A dilute three-dimensional Bose gas with three repulsive steps

Spinless bosons fill space, with ħ = mass = 1 and a pair potential v(r) that is 16 up to r = 0.3, 9 up to r = 0.5, 2.25 up to r = 1 and 0 beyond. We bound the ground-state energy per particle, e, in the thermodynamic limit, at the densities n = 0.0001, n = 0.000001, n = 2×10⁻⁹ and n = 10⁻¹⁷.

Bounds on e are rounded outwards (lower ones down, upper ones up), and the gaps between them come from the printed numbers. Each k² is rounded down.

Solve ∇²f = vf outwards, with sinh(κr)/r and cosh(κr)/r, κ = √v: κ = 4 gives f′/f = 1.465 at r = 0.3, κ = 3 gives f′/f = 1.448 at r = 0.5 and κ = 1.5 gives f′/f = 0.7889 at r = 1. Matching 1 − a/r gives the scattering length a = 0.7889/1.7889 = 0.4410. Energies marked * are in units of the dilute limit, 2πna. The mean field would give e* ≤ 2.482.

Dyson's lemma. If −∇²f + vf = k²f has f > 0 and f′ ≥ 0 up to R, then integrating along rays in the other particles' Voronoi cells gives H ≥ k²X/2, where X counts the particles with a neighbour within R. The others form a packing, so their share is at most √2/(nR³) (Hales), and e ≥ k²(1 − share)/2.

From above, take such an f with f′(b) just above 0, scaled to 1 from b on. Its product over pairs has e = (n/2)∫g(v − ½∇²ln f) (Jackson–Feenberg). The bracket is nonnegative, and as f ≤ 1 the pair distribution obeys g ≤ f²/(1 − h)², with h = n∫(1 − f²). So e ≤ e₂/(1 − h)², where e₂ = (n/2)∫(f′² + vf²).

Quantity | n = 0.0001 | n = 0.000001 | n = 2×10⁻⁹ | n = 10⁻¹⁷
na³ | 8.58×10⁻⁶ | 8.58×10⁻⁸ | 1.72×10⁻¹⁰ | 8.58×10⁻¹⁹
R | 30 | 140 | 1100 | 700000
k² | 0.0000503 | 4.84×10⁻⁷ | 9.94×10⁻¹⁰ | 3.85×10⁻¹⁸
packed share | 0.524 | 0.515 | 0.531 | 0.412
e* ≥ | 0.0432 | 0.0423 | 0.0420 | 0.0408
b | 10 | 50 | 400 | 200000
h | 0.01134 | 0.00279 | 0.000355 | 4.44×10⁻⁷
e₂* | 1.05537 | 1.0107 | 1.0013 | 1.0000
e* ≤ | 1.0798 | 1.0164 | 1.0021 | 1.0001

Cells (Lieb–Yngvason). In Neumann cells of side ℓ, keep a share η of the kinetic energy, with gap Δ = ηπ²/(2ℓ²), and turn the rest into UX, with U = (1 − η)k²/2. In the constant state |0⟩ of p particles, let q be the chance that a pair is within R, and q₀ ≤ 1 its value without walls. Then ⟨X⟩ ≥ x = p(q/q₀)(1 − (1 − q₀)^(p−1)), and counting pairs gives ⟨X²⟩/⟨X⟩ ≤ w = min(p, p(p − 1)q[2 + (p − 2)(4q₀ + (p − 3)q)]/x). Since X ≥ X|0⟩⟨0|X/⟨X⟩, the cell's energy Eₚ is at least the smaller root of E² − (Δ + Uw)E + ΔUx, and E₁ = 0. If Eₚ ≥ μp − c up to a p at which Eₚ ≥ μp, superadditivity extends that to all p, and e ≥ μ − c/(nℓ³). The tables show a few p, and their x, w and Eₚ* use unrounded inputs.

n = 0.0001: ℓ = 28, R = 12, k² = 0.000819 and η = 0.29 give Δ* = 6.59, U* = 1.05 and q = 0.1929. Take μ* = 0.3183.
p | 2 | 4 | 6
x | 0.3857 | 1.635 | 3.035
w | 2.000 | 4.000 | 6.000
Eₚ* | 0.3186 | 1.176 | 1.912
Eₚ* − μ*p | −0.318 | −0.0972 | 0.0022
The worst of all p ≤ 6 is p = 1, so e* ≥ 0.3183 − 0.3183/2.1952, which certifies 0.173.

n = 0.000001: ℓ = 160, R = 43, k² = 0.0000169 and η = 0.32 give Δ* = 22.3, U* = 2.07 and q = 0.05891. Take μ* = 0.5089.
p | 2 | 3 | 10 | 16
x | 0.1178 | 0.3391 | 3.868 | 8.343
w | 2.000 | 2.424 | 10.00 | 16.00
Eₚ* | 0.2076 | 0.5862 | 4.657 | 8.143
Eₚ* − μ*p | −0.8102 | −0.9405 | −0.432 | 0.0006
The worst of all p ≤ 16 is p = 3, so e* ≥ 0.5089 − 0.9405/4.096, which certifies 0.279.

n = 2×10⁻⁹: ℓ = 1600, R = 260, k² = 7.55×10⁻⁸ and η = 0.21 give Δ* = 73.0, U* = 5.38 and q = 0.01487. Take μ* = 0.9329.
p | 2 | 4 | 8 | 16 | 24
x | 0.02973 | 0.1752 | 0.7890 | 3.152 | 6.771
w | 2.000 | 2.213 | 3.036 | 6.466 | 12.67
Eₚ* | 0.1397 | 0.8186 | 3.616 | 13.08 | 22.40
Eₚ* − μ*p | −1.7261 | −2.913 | −3.8472 | −1.8464 | 0.0104
The worst of all p ≤ 24 is p = 8, so e* ≥ 0.9329 − 3.8472/8.192, which certifies 0.463.

n = 10⁻¹⁷: ℓ = 2.1×10⁶, R = 94000, k² = 1.59×10⁻¹⁵ and η = 0.038 give Δ* = 1530, U* = 27.6 and q = 0.0003570. Take μ* = 1.700.
p | 2 | 46 | 93 | 227 | 360
x | 0.0007141 | 0.7330 | 3.003 | 17.56 | 43.18
w | 2.000 | 2.764 | 5.148 | 21.20 | 51.48
Eₚ* | 0.01903 | 19.51 | 79.65 | 443.9 | 881.9
Eₚ* − μ*p | −3.38097 | −58.69 | −78.45 | 58 | 269.9
The worst of all p ≤ 360 is p = 93, so e* ≥ 1.700 − 78.45/92.61, which certifies 0.852.

Result | n = 0.0001 | n = 0.000001 | n = 2×10⁻⁹ | n = 10⁻¹⁷
e* ≥, cells reoptimized for Temple's Ux(Δ − Uw)/(Δ − Ux) | 0.151 | 0.246 | 0.443 | 0.848
best gap/upper bound | 84% | 73% | 54% | 15%